Heat-bath dynamics of an Ising chain with a three-spin coupling

Each site of an infinite chain has a spin + or −. A configuration's weight has a factor 2 for each triple of consecutive spins whose product is +. At rate 1 each site is redrawn given all the others. Bound the generator's gap Δ in equilibrium.

All bounds are rounded outwards (lower ones down, upper ones up). The percentage width comes from the printed bounds, as does the percentage after “at least”, which is rounded down.

Minus the generator is H = Σhᵢ, with projectors hᵢ = 1 − (conditional average over site i). In each context, with a dot for that site, the odds of +:− are
8:1 in ++·++ −−·−−
2:1 in ++·+− ++·−− +−·−− −+·++ −−·++ −−·−+
1:2 in ++·−+ +−·++ +−·−+ −+·+− −+·−− −−·+−
1:8 in +−·+− −+·−+

Path coupling gives Δ ≥ κ if a one-site difference between two copies always heals faster, by κ, than it spreads. It spreads to a neighbour at the difference of that neighbour's two flip rates. The worst contexts, one for each net rate:
context | healing rate | spreading rates at offsets −2,−1,1,2 | net
++++·+−+− | 1 | 2/9, 5/9, 0, 1/3 | −1/9
+++−·+++− | 1 | 1/3, 5/9, 0, 1/3 | −2/9
++++·++++ | 1 | 2/9, 5/9, 5/9, 2/9 | −5/9
++++·+++− | 1 | 2/9, 5/9, 5/9, 1/3 | −2/3
+++−·+−+− | 1 | 1/3, 5/9, 5/9, 1/3 | −7/9
So it fails.

On 2 free sites (in parentheses) between fixed ones, the nonzero blocks of H are
++(++,+−,−+,−−)++ (and 7 more with this spectrum): [[2,−1,−1,0], [−8,14,0,−6], [−8,0,14,−6], [0,−3,−3,6]]/9, eigenvalues 0, 4/9, 14/9, 2
++(++,+−,−+,−−)−+ (and 7 more with this spectrum): [[3,−2,−1,0], [−1,2,0,−1], [−2,0,4,−2], [0,−2,−1,3]]/3, eigenvalues 0, 1 (×2), 2

On 3 free sites, the slowest blocks of H are
++(+++,++−,+−+,+−−,−++,−+−,−−+,−−−)++ (and 3 more with this spectrum): [[3,−1,−1,0,−1,0,0,0], [−8,17,0,−6,0,−3,0,0], [−8,0,20,−6,0,0,−6,0], [0,−3,−3,9,0,0,0,−3], [−8,0,0,0,17,−3,−6,0], [0,−6,0,0,−6,18,0,−6], [0,0,−3,0,−3,0,9,−3], [0,0,0,−6,0,−3,−6,15]]/9, characteristic polynomial x(x − 3)(9x² − 26x + 15)(729x⁴ − 4455x³ + 9405x² − 7815x + 1936), eigenvalues 0, 0.423, (13 − √34)/9, 1.39, 1.85, …
++(+++,++−,+−+,+−−,−++,−+−,−−+,−−−)+− (and 7 more with this spectrum): [[5,−3,−1,0,−1,0,0,0], [−6,15,0,−6,0,−3,0,0], [−8,0,22,−8,0,0,−6,0], [0,−3,−1,7,0,0,0,−3], [−8,0,0,0,20,−6,−6,0], [0,−6,0,0,−3,15,0,−6], [0,0,−3,0,−3,0,12,−6], [0,0,0,−6,0,−3,−3,12]]/9, eigenvalues 0, 0.470, 0.863, 1.28, 1.72, …

A short certificate, checked exactly, is M = 0.5{h₁,h₂} + 0.5{h₂,h₃} + {h₁,h₃} + ΣᵢΣ_P aᵢ(P) Pᵢ ≥ 0, where h = ΣP, with one projector P for each context:
context | a₁, a₂, a₃ | 1 − Σa
++·++ | 0.25, 0.4, 0.18 | 0.17
++·+−, +−·++, −+·−−, −−·−+ | 0.05, 0.55, 0.23 | 0.17
++·−+, +−·−−, −+·++, −−·+− | 0.25, 0.55, 0.03 | 0.17
++·−−, −−·++ | 0.55, −0.25, 0.53 | 0.17
+−·+− | 0.24, 0.35, 0.24 | 0.17
+−·−+ | 0.6, −0.25, 0.48 | 0.17
−+·+− | 0.6, −0.2, 0.43 | 0.17
−+·−+, −−·−− | 0.25, 0.35, 0.23 | 0.17
The anticommutators have total weight 1 at each distance up to 2, as in H², and farther terms commute and have products ≥ 0. So the translates of M add up to at most H² − 0.17H, and Δ ≥ 0.17.

The transfer matrix on ++, +−, −+, −− is [[2,1,0,0], [0,0,1,2], [1,2,0,0], [0,0,2,1]]. From (x − 3)(x³ − 3) = 0 its top eigenvalue is 3, with eigenvector (1, 1, 1, 1). So P(+++) = 1/6, P(++−) = 1/12, P(+−+) = 1/12, P(+−−) = 1/6, P(−++) = 1/12, P(−+−) = 1/6, P(−−+) = 1/6, P(−−−) = 1/12.

Upper bounds. A test function Σₓe^(ikx)uₓ gives Δ ≤ f/S, its Dirichlet form over its variance, per site. Below, [w] is 1 where the string w occurs and 0 elsewhere. For u = [++] at k = 0, f sums probability × rate × |change|² over one direction of each move that contributes: ++(−→+)++ 1/108 × 8/9 × 4; ++(−→+)+− 1/54 × 2/3 × 4; ++(−→+)−+ 1/27 × 1/3 × 1; ++(−→+)−− 1/54 × 2/3 × 1; −+(−→+)++ 1/54 × 2/3 × 4; −+(−→+)+− 1/27 × 1/3 × 4; −+(−→+)−+ 2/27 × 1/9 × 1; −+(−→+)−− 1/27 × 1/3 × 1; +−(−→+)++ 1/27 × 1/3 × 1; +−(−→+)+− 2/27 × 1/9 × 1; −−(−→+)++ 1/54 × 2/3 × 1; −−(−→+)+− 1/27 × 1/3 × 1. S is the Fourier sum of the covariances at all distances. The best few distinct bounds from each length of string, with k the best multiple of π/2 or π/3 for each u:
u | mean | covariance at distance 0, 1, … | k | S | f | Δ ≤
spin | 0 | 1, 0, 0 | 0 | 5/4 | 176/243 | 0.580
[++] | 1/4 | 3/16, 5/48, 7/144 | 0 | 37/64 | 22/81 | 0.470
[−−] | 1/4 | 3/16, 1/48, −5/144 | 2π/3 | 1/4 | 11/81 | 44/81
[+++] | 1/6 | 5/36, 1/12, 5/108 | 0 | 23/48 | 19/81 | 304/621
[−+−] | 1/6 | 5/36, −1/36, 1/108 | 2π/3 | 5/24 | 10/81 | 16/27
[++++] | 1/9 | 8/81, 5/81, 1/27, 5/243 | 0 | 121/324 | 442/2187 | 0.542
Optimizing u on 3, 4, 5, 7, 9 sites (4, 8, 16, 64, 256 parameters, 0.6 s) gives Δ ≤ 0.430, 0.420, 0.4175, 0.4161, 0.4159 at k = 0.

Lower bounds. Let εₘ be the least nonzero level of m consecutive terms with the worst fixed boundary. Terms more than 2 apart commute, so their products are ≥ 0, and ‖h‖ ≤ 1. Squaring the block and adding its translates, as Knabe did, then gives Δ ≥ (mεₘ − 2²)/(m − 2), which no length below makes positive. More flexibly, a semidefinite program makes Σᵢⱼhᵢhⱼ/(m − |i − j|) − γΣhᵢ/m + Y⊗1 − 1⊗Y ≥ 0 on the block, where Y acts on the excited states of m − 1 terms, within each class of strings that they connect. Over all translates Y cancels and only distant products are missing, so H² ≥ γH and Δ ≥ γ.
m | largest matrix | εₘ ≥ | that boundary | unknowns in Y | γ | seconds
3 | 8 | 0.4226 | ++…++ | 96 | 0.323 | 0.08
4 | 16 | 0.4148 | ++…++ | 448 | 0.362 | 0.2
5 | 32 | 0.3930 | ++…++ | 1920 | 0.393 | 2
6 | 64 | 0.3951 | ++…++ | 7936 | 0.4081 | 91
7 | 128 | 0.3983 | ++…++ | – | not run | 0.1
8 | 256 | 0.3957 | ++…++ | – | not run | 0.4

What mattered at m = 5. Each version of that inequality is limited by a worst block state (uncertified), whose products at distance 0, 1, … add up to about the best γ, in units of its energy. With Y = 0 it has 17, 26, 14, 26, 17% of its energy on successive terms (averaged over degenerate states), whereas Y forces equal shares.
version | % of its energy in the leading contexts | products by distance | γ
Y = 0 | ++·++: 11.4, +−·+−: 11.4, −+·−+: 11.4, −−·−−: 11.4, the rest: 54.4 | 1.000, −0.598, −0.207, 0.006, 0.001 | 0.202
no products beyond distance 2 | ++·++: 12, +−·+−: 12, −+·−+: 12, −−·−−: 12, the rest: 52 | 1.000, −0.496, −0.164 | 0.339
full | ++·++: 9.4, +−·+−: 9.4, −+·−+: 9.4, −−·−−: 9.4, the rest: 62.4 | 1.000, −0.414, −0.218, 0.017, 0.009 | 0.393

So 0.4081 ≤ Δ ≤ 0.4159, a width of 1.9% of the upper bound. The level ε₈ ≤ 0.3958, with 9, 15, 10, 16, 16, 10, 15, 9% of its energy on successive terms (averaged over its degenerate states), lies at least 3.0% below Δ: the ends put it inside the bulk gap.